Exactly solvable pieces for the spin-1/2 Heisenberg model on the bilayer square lattice, J = (1/4, 1)

Spins 1/2 sit on the infinite bilayer square lattice. Its 2D cell has two sites (A1, A2), and A1(1,0) is A1 shifted by (1,0) cells. Each cell's five bonds form two symmetry classes:
class 1, J₁ = 1/4: A1–A1(1,0), A1–A1(0,1), A2–A2(1,0), A2–A2(0,1) (in a layer, making separate nets)
class 2, J₂ = 1: A1–A2 (rungs, making dimers)
H = Σ J Sᵢ·Sⱼ counts each bond once, with ħ = 1. Bound the ground-state energy per site, e.

Let cₖ be the mean of ⟨S·S⟩ over class k. The classes have 2 and 1/2 bonds per site, so e = (1/2)c₁ + (1/2)c₂. An operator inequality on a small piece, averaged over its symmetry copies, constrains c₁ and c₂ in any state. Minimizing e under such constraints gives a lower bound. A piece's sites are numbered as listed, and a sum of spins shares its letter with its quantum number.

Single bonds allow −3/4 ≤ c₁, c₂ ≤ 1/4, so e ≥ −3/4, with the optimum c = (−3/4, −3/4).

Stars.
(a) On the two-arm star {A1, A2, A1(1,0)}, K = S₂+S₃ and T = S₁+K give S₁·K = (1/2)T(T+1) − (1/2)K(K+1) − 3/8, with minimum −1 at (K, T) = (1, 1/2) (next 0 at (0, 1/2), then 1/2 at (1, 3/2)). Its bonds 1–3 (class 1) and 1–2 (class 2) give c₁ + c₂ ≥ −1, which the last optimum's −3/2 violates.
By (a), e = (1/2)(c₁ + c₂) ≥ −1/2, now at c = (−1/4, −3/4).

Complete multipartite pieces.
(b) On the square {A1, A2(1,0), A2, A1(1,0)} (opposite corners first), K = S₁+S₂, L = S₃+S₄ and T = K+L give K·L = (1/2)T(T+1) − (1/2)L(L+1) − (1/2)K(K+1), with minimum −2 at (K, L, T) = (1, 1, 0) (next −1 at (1, 1, 1)). Its bonds 1–4, 2–3 (class 1) and 1–3, 2–4 (class 2) give 2c₁ + 2c₂ ≥ −2, which the last optimum's −2 just meets.
They gain nothing, as c = (−1/4, −3/4) still satisfies both inequalities kept for these pieces. The other is 4c₁ ≥ −2, from equal weights on the square {A1, A1(1,1), A1(1,0), A1(0,1)} (opposite corners first).

Trial states give upper bounds.
Put A2 down and A1 up, reversing with each step along the first or second axis. Then 4 of 4 and 1 of 1 bonds are antiparallel, so c = (−1/4, −1/4) and e ≤ −1/4 = −0.25.
Or isolate the bond {A1, A2}, repeated in every cell. Rotation-averaged ground states make all other bonds vanish. So e ≤ (−3/4)/2 = −3/8 = −0.375.

Each row keeps the pieces above it, except in the last column. Gaps run from the exact fractions above to the −3/8 of the product of pieces, relative to its magnitude.
pieces added | inequalities kept for these pieces (the strongest for each left side) | e ≥ | gap | e ≥ from these and single bonds
single bonds | 4 | −0.7500 | 100% | −0.7500
stars | 5 | −0.5000 | 33% | −0.5000
complete multipartite pieces | 2 | −0.5000 | 33% | −0.5000
The last column also rests on:
  for complete multipartite pieces, e = (1/4)(2c₁ + 2c₂) ≥ −1/2
Of the inequalities kept in all rows together, four aren't printed above, as no bound in the table needs them.

So −0.5000 ≤ e ≤ −0.3750. With e ≤ −3/8, single bonds and the lettered inequalities force c₁ ≤ 0.000; c₂ ≤ 0.000.

Varying J₁ alone also uses:
  4c₁ ≥ −3/2, from equal weights on the four-arm star {A1, A1(1,0), A1(−1,0), A1(0,1), A1(0,−1)}
  4c₁ + c₂ ≥ −7/4, from equal weights on the five-arm star {A1, A2, A1(1,0), A1(−1,0), A1(0,1), A1(0,−1)}
The bound is then a broken line:
J₁ | optimal c | e ≥
0 to 1 | (−1/4, −3/4) | −3/8 − (1/2)J₁
1 to 2 | (−3/8, −1/4) | −1/8 − (3/4)J₁